Onsager's lower bound for Gd⁶⁺

The gadolinium ion Gd⁶⁺ has 58 electrons and a fixed nucleus, with H = Σᵢ(−½∇ᵢ² − 64/rᵢ) + W (continuum, nonrelativistic, atomic units), where W sums 1/rᵢⱼ over 1653 pairs. Bound its lowest energy E by replacing W with a one-electron potential.

Bounds are rounded outwards (lower ones down, upper ones up). Gaps and percentages come from the printed numbers.

The Hartree–Fock determinant [Kr] 4d¹⁰ 4f⁷ 5s² 5p³ ¹¹S gives E ≤ −10811. Its repulsion, 3880, is a spherical Hartree energy of 4115 less X = 235 for exchange and self-interaction. Dropping W leaves hydrogenic shells with 2, 8, 18 and 30 electrons, so E ≥ −64²(2/2 + 8/8 + 18/18 + 30/32) = −16128.

Smear each electron into a unit cloud ∝ exp(−|x − xᵢ|²/s²). By Newton's theorem two clouds repel by at most 1/rᵢⱼ, and the 58 clouds minus any screening charge σ have positive Coulomb energy, a square that we drop. If σ is a sum of Gaussians with charges q and radii a,

W ≥ Σᵢu(rᵢ) − D,  u(r) = Σq erf(r/√(a² + s²))/r − 1/(√(2π)s),  D = ΣΣqq′/√(π(a² + a′²)).

The electrons are now independent, so E is at least the sum of the 58 lowest levels of −½∇² − 64/r + u, less D. One Gaussian, with q = 44.8, a = 0.23 and s = 0.07, makes u = 44.8 erf(r/√0.0578)/r − 1/(0.07√(2π)) and D = 44.8²/(0.23√(2π)) ≤ 3481.28. Sturm counts bound the levels from below, per electron: 1s² −1844.32, 2s² −319.12, 2p⁶ −315.92, 3s² −72.79, 3p⁶ −68.06, 3d¹⁰ −57.41, 4s² −29.36, 4p⁶ −27.27, 4d¹⁰ −23.11, 5s² −18.39, 4f¹⁰ −17.52, so E ≥ −8015.86 − 3481.28 ≥ −11498.

Mean radii run from 0.024 to 1.5, so let each electron take, at each r, the allowed s that makes u largest. Each row refits the parameters (the first four rows start from the later ones), and its gap is measured from −10811.

Gaussians in σ | total charge | allowed widths | E ≥ | gap | gap/X | seconds
1 | 44.8 | 0.07 | −11498 | 687 | 2.92 | 0.5
5 | 57.98 | 0.058 | −11274 | 463 | 1.97 | 0.5
5 | 58.1 | 0.036, 0.13 | −11119 | 308 | 1.31 | 0.9
5 | 57.9 | 0.028, 0.065, 0.18 | −11074 | 263 | 1.12 | 0.8
1 | 44 | all | −11354 | 543 | 2.31 | 0.3
2 | 53.6 | all | −11072 | 261 | 1.11 | 0.4
3 | 56.4 | all | −11039 | 228 | 0.970 | 1
4 | 56.9 | all | −11036 | 225 | 0.957 | 2
5 | 58.2 | all | −11035 | 224 | 0.953 | 2

Of the first row's gap, more Gaussians alone remove 33%, free widths alone 21%, and both 67%.

With the single width 0.058, (q, a) = (5.4, 0.071), (0.78, 0.11), (16.5, 0.16), (23.3, 0.47), (12, 1.1) gives D ≤ 3798.91 and, per electron, the lower bounds 1s² −1807.03, 2s² −299.52, 2p⁶ −291.97, 3s² −71.81, 3p⁶ −66.44, 3d¹⁰ −54.18, 4s² −21.48, 4p⁶ −19.25, 4d¹⁰ −14.83, 5s² −10.65, 5p⁶ −9.98, 4f⁴ −9.45, so E ≥ −7474.72 − 3798.91 ≥ −11274.

The last row's (q, a) = (1.7, 0.023), (5.6, 0.065), (16.3, 0.17), (28.1, 0.51), (6.5, 1.3) gives D ≤ 4092.98 (the unrounded sum of self-energies near 50.1, 192, 623, 618, 13.0 and cross terms near 156, 182, 106, 9.59, 566, 345, 31.6, 961, 91.2, 148). At a few radii, with one term for each Gaussian and the smeared electron's self-energy last, adding the terms as rounded:

r | best s | u(r) | screened charge 64 − ru
0.01 | 0.016 | 66 + 94 + 108 + 62 + 6 − 25 = 311 | 60.9
0.03 | 0.021 | 47 + 87 + 106 + 62 + 6 − 19 = 289 | 55.3
0.1 | 0.042 | 16.9 + 52.2 + 94.7 + 61.2 + 5.6 − 9.5 = 221.1 | 41.9
0.3 | 0.099 | 5.7 + 18.7 + 52.6 + 54.9 + 5.5 − 4.0 = 133.4 | 24.0
1 | 0.33 | 1.70 + 5.60 + 16.30 + 27.54 + 4.60 − 1.21 = 54.53 | 9.5
3 | 1.2 | 0.57 + 1.87 + 5.43 + 9.36 + 2.13 − 0.33 = 19.03 | 6.9

Its lowest levels, beside those of the bare nucleus:

subshell | electrons | −64²/2n² | level ≥ | running sum
1s | 2 | −2048 | −1752.44 | −3504.88
2s | 2 | −512 | −284.56 | −4074.00
2p | 6 | −512 | −272.16 | −5706.96
3s | 2 | −228 | −65.90 | −5838.76
3p | 6 | −228 | −60.14 | −6199.60
3d | 10 | −228 | −49.10 | −6690.60
4s | 2 | −128 | −15.68 | −6721.96
4p | 6 | −128 | −13.37 | −6802.18
4d | 10 | −128 | −9.15 | −6893.68
5s | 2 | −81.9 | −4.62 | −6902.92
5p | 6 | −81.9 | −3.89 | −6926.26
4f | 4 | −128 | −3.88 | −6941.78

So E ≥ −6941.78 − 4092.98 ≥ −11035, and the gap of 224 is 2.1% of the upper bound's size and 5.8% of the repulsion. Compared with the determinant, the lowest filling has 3 more in 5p, with 3 fewer in 4f. Deleting each Gaussian in turn, without refitting, costs 56, 291, 1007, 828 and 16.

Evaluating each step in the determinant splits the gap (uncertified):

source | first row | last row
smearing | 275 | 96
square: clouds about their mean | 185 | 124
square: that mean minus σ | 188 | 1
the rest: orbital relaxation, mesh and rounding | 39 | 3

The hole energy, u minus the potential of σ, stands in for exchange. Per electron:

orbital | ⟨r⟩ | s there | exchange | hole energy | ratio
1s | 0.024 | 0.019 | −22.3 | −33.9 | 1.5
2s | 0.10 | 0.042 | −8.99 | −15.7 | 1.7
2p | 0.086 | 0.038 | −8.91 | −17.4 | 2.0
3s | 0.26 | 0.087 | −4.35 | −7.89 | 1.8
3p | 0.25 | 0.084 | −4.20 | −8.27 | 2.0
3d | 0.22 | 0.075 | −4.00 | −8.67 | 2.2
4s | 0.59 | 0.18 | −2.13 | −3.92 | 1.8
4p | 0.60 | 0.18 | −1.97 | −3.87 | 2.0
4d | 0.64 | 0.19 | −1.65 | −3.64 | 2.2
4f | 0.76 | 0.23 | −1.31 | −2.97 | 2.3
5s | 1.4 | 0.51 | −0.611 | −1.45 | 2.4
5p | 1.5 | 0.55 | −0.621 | −1.35 | 2.2

Summed over the determinant's electrons, hole energies overshoot exchange by 23, 64, 78, 47 and 3.9 in shells n = 1, 2, 3, 4 and 5. The gap is 60 times the 4f orbital's binding energy, 3.75, far too coarse for ionization energies.